First stop band of a dielectric stack of two layers

An infinite stack of period 1 has thicknesses d = 0.2 and 0.8 and permittivities ε = 2.25 and 1. Let ν be the period over the vacuum wavelength, and λ = (2πν)². At normal incidence −(p u′)′ = λ w u, with p = 1 and w = ε. Bound the edges ν₁ and ν₂ of the first gap.

Bounds are rounded outwards (lower ones down, upper ones up). Percentages come from the printed numbers, and those after “at least” are rounded down.

The edges are the two lowest antiperiodic eigenvalues λⱼ = 1/xⱼ, and by Hadamard's theorem the period's transfer matrix has (2 + tr T)/4 = Π(1 − λxⱼ). A layer with r = d/p, m = wd and φ² = λrm multiplies (u, pu′) by [[cos φ, r sin φ/φ], [−λm sin φ/φ, cos φ]]. The running product T is a power series with exact rational coefficients, shown here cut short and rounded:

through layer | r | m | T₁₁ | T₁₂ | T₂₁ | T₂₂
1 | 0.2 | 0.45 | 1 − 0.045λ + 0.0003375λ² | 0.2 − 0.003λ | −0.45λ + 0.00675λ² | 1 − 0.045λ + 0.0003375λ²
2 | 0.8 | 0.8 | 1 − 0.725λ + 0.075604λ² | 1 − 0.18833λ | −1.25λ + 0.27208λ² | 1 − 0.525λ + 0.051271λ²

The full, unrounded product has
(2 + tr T)/4 ≈ 1 − 0.3125 λ + 0.03171875 λ² − 0.001281059 λ³ + 2.768778×10⁻⁵ λ⁴ − 3.722683×10⁻⁷ λ⁵ + …

The xⱼ are the Green's operator's eigenvalues, all positive, and Newton's identities give its traces sₙ = Σ xⱼⁿ:
s₁ = Σr Σm/4 = 1×1.25/4 = 0.3125
s₂ ≈ 0.3125 s₁ − 0.03171875 × 2 ≈ 0.03421875
s₃ ≈ 0.3125 s₂ − 0.03171875 s₁ + 0.001281059 × 3 ≈ 0.004624427
s₄ ≈ 0.3125 s₃ − 0.03171875 s₂ + 0.001281059 s₁ − 2.768778×10⁻⁵ × 4 ≈ 0.0006493373
s₅ ≈ 0.3125 s₄ − 0.03171875 s₃ + 0.001281059 s₂ − 2.768778×10⁻⁵ s₁ + 3.722683×10⁻⁷ × 5 ≈ 9.328201×10⁻⁵

Since x₁ ≤ s₁, ν₁ ≥ 0.284 (Lyapunov, Krein). The ratio sₙ/sₙ₋₁ bounds x₁ from below, being a weighted mean of the xⱼ. Likewise the roots of (s₃ − xs₂)(s₅ − xs₄) = (s₄ − xs₃)² are Ritz values, and bound x₁ and x₂ from below. From these s₂ to s₅, x² − 0.226785x + 0.0116724 ≈ 0, so x₁ ≥ 0.14782 and x₂ ≥ 0.0789. Each leaves less of s₅ for the other: x₁⁵ + x₂⁵ ≤ s₅, with x₂ ≤ x₁, gives x₁ ≤ 0.15527 and x₂ ≤ 0.118. The exact traces confirm all four. Without rounding, in terms of ν = 1/(2π√x), and ending at other traces, against a true gap of about 0.08792 (uncertified, from the roots of 2 + tr T):

last trace | ν₁ | ν₂ | share of the gap proved
1 | ≥ 0.284 | ≥ 0.402 | none
2 | [0.370, 0.481] | ≥ 0.440 | none
3 | [0.389, 0.433] | ≥ 0.442 | 10.2%
4 | [0.398, 0.424] | [0.448, 1.086] | 27.3%
5 | [0.403, 0.414] | [0.463, 0.567] | 55.7%
6 | [0.4073, 0.4088] | [0.486, 0.505] | 87.8%
7 | [0.40789, 0.40804] | [0.4944, 0.4970] | 98.2%
8 | [0.407946, 0.407959] | [0.49567, 0.49602] | 99.8%
9 | [0.4079509, 0.4079521] | [0.495847, 0.495893] | 99.97%

Nine traces take 15 ms and forbid 0.4079521 < ν < 0.495847, a band 19% as wide as its central frequency. By their upper bounds, the two edges supply at least 48% and 32% of s₁, and 76% and 23% of s₃. The travel time is Σ√(rm) ≈ 0.300 + 0.800, so Bragg's condition gives ν ≈ 0.455, inside the gap.